Stability against breakup of t μ⁺ p̄ μ⁻

Four point charges move in continuous three-dimensional space, with H = Σ pᵢ²/2mᵢ + Σᵢ<ⱼ qᵢqⱼ/rᵢⱼ and ħ = 1. Particles 1 to 4 are t, p̄, μ⁺, μ⁻, with charges +1, −1, +1, −1 and masses 26.58, 8.88, 1, 1 in muon masses, so that energies are in muonic hartree. Only Coulomb forces act, and nothing decays. E is the bottom of the spectrum, at zero total momentum. Labels such as 12 name groups of particles. Is there a bound state, and by how much?

All bounds are rounded outwards (lower ones down, upper ones up). Percentages come from the printed numbers and, except the first trial function's, are rounded down.

By the HVZ theorem the continuum starts at the lowest breakup into two fragments. A trial energy proves binding only against lower bounds on those. A fragment with no attraction counts as 0, and a pair with attraction −g/r and ν = 1/mᵢ + 1/mⱼ has −g²/(2ν). Triples are bounded below by a verified local energy (Barta) or by their pairs. Upper bounds come from Gaussians or from their own breakups. Rounded outwards:
12 (t p̄): g = 1, ν = 1/26.58 + 1/8.88, energy [−3.328122, −3.328121]
14 (t μ⁻): g = 1, ν = 1/26.58 + 1, energy [−0.481871, −0.481870]
23 (p̄ μ⁺): g = 1, ν = 1/8.88 + 1, energy [−0.449393, −0.449392]
34 (μ⁺ μ⁻): g = 1, ν = 2, energy −0.25
123 (t p̄ μ⁺): [−3.333720, −3.328121], not shown to be below its pair 12
124 (t p̄ μ⁻): [−3.334560, −3.328121], not shown to be below its pair 12
134 (t μ⁺ μ⁻): [−0.482615, −0.481870], not shown to be below its pair 14
234 (p̄ μ⁺ μ⁻): [−0.450145, −0.449392], not shown to be below its pair 23

The breakups are:
fragments | their charges | energy
12 + 34 | 0, 0 | [−3.578122, −3.578121]
124 + 3 | −1, +1 | [−3.334560, −3.328121]
123 + 4 | +1, −1 | [−3.333720, −3.328121]
14 + 23 | 0, 0 | [−0.931264, −0.931262]
134 + 2 | +1, −1 | [−0.482615, −0.481870]
234 + 1 | −1, +1 | [−0.450145, −0.449392]
13 + 24 | +2, −2 | 0
The lowest is 12 + 34.

A first trial function is exp(−Σ aᵢⱼrᵢⱼ²), with a₁₂ = 13, a₁₄ = 0.0018, a₂₃ = 0.0015, a₃₄ = 0.070 and the rest zero. Its kinetic energy is (3/2)Σaν ≈ (3/2)(13 × 0.1502 + 0.0018 × 1.038 + 0.0015 × 1.113 + 0.070 × 2) ≈ 3.14. Each ⟨1/r⟩ is √(8/(πΩ)), where Ω is the pair's resistance in a network of conductances aᵢⱼ: Ω₁₂ = 0.07692, Ω₁₃ = 307.2, Ω₁₄ = 306.0, Ω₂₃ = 307.3, Ω₂₄ = 306.0, Ω₃₄ = 14.12. The potential energy is −5.754 + 0.09105 − 0.09122 − 0.09103 + 0.09122 − 0.4247 ≈ −6.18. The total, about −3.04, is 15% short of −3.578122.

Sums of such Gaussians, with every aᵢⱼ locally optimized as a random search adds terms, under a growing cap on their widths, give in ball arithmetic the upper bounds U. Margins are relative, and rounded down.
Gaussians | U | margin below −3.578122 | seconds
1 | −3.0346 | −15.2% | 0.2
3 | −3.5183 | −1.68% | 0.5
8 | −3.5701 | −0.225% | 1.6
20 | −3.577430 | −0.0194% | 3.6
60 | −3.578020 | −0.00286% | 7.3
200 | −3.578066 | −0.00157% | 22
With one Gaussian, this search's gain over the function above is lost in the rounding.

The best U stays 5.5×10⁻⁵ above the fragments' upper bound, with ⟨r₂₃⟩ = 110 in the last trial state. So no binding is found, though these bounds don't exclude it. A separate splitting of H into triples gives E ≥ −3.587, so the binding energy is at most 0.00888.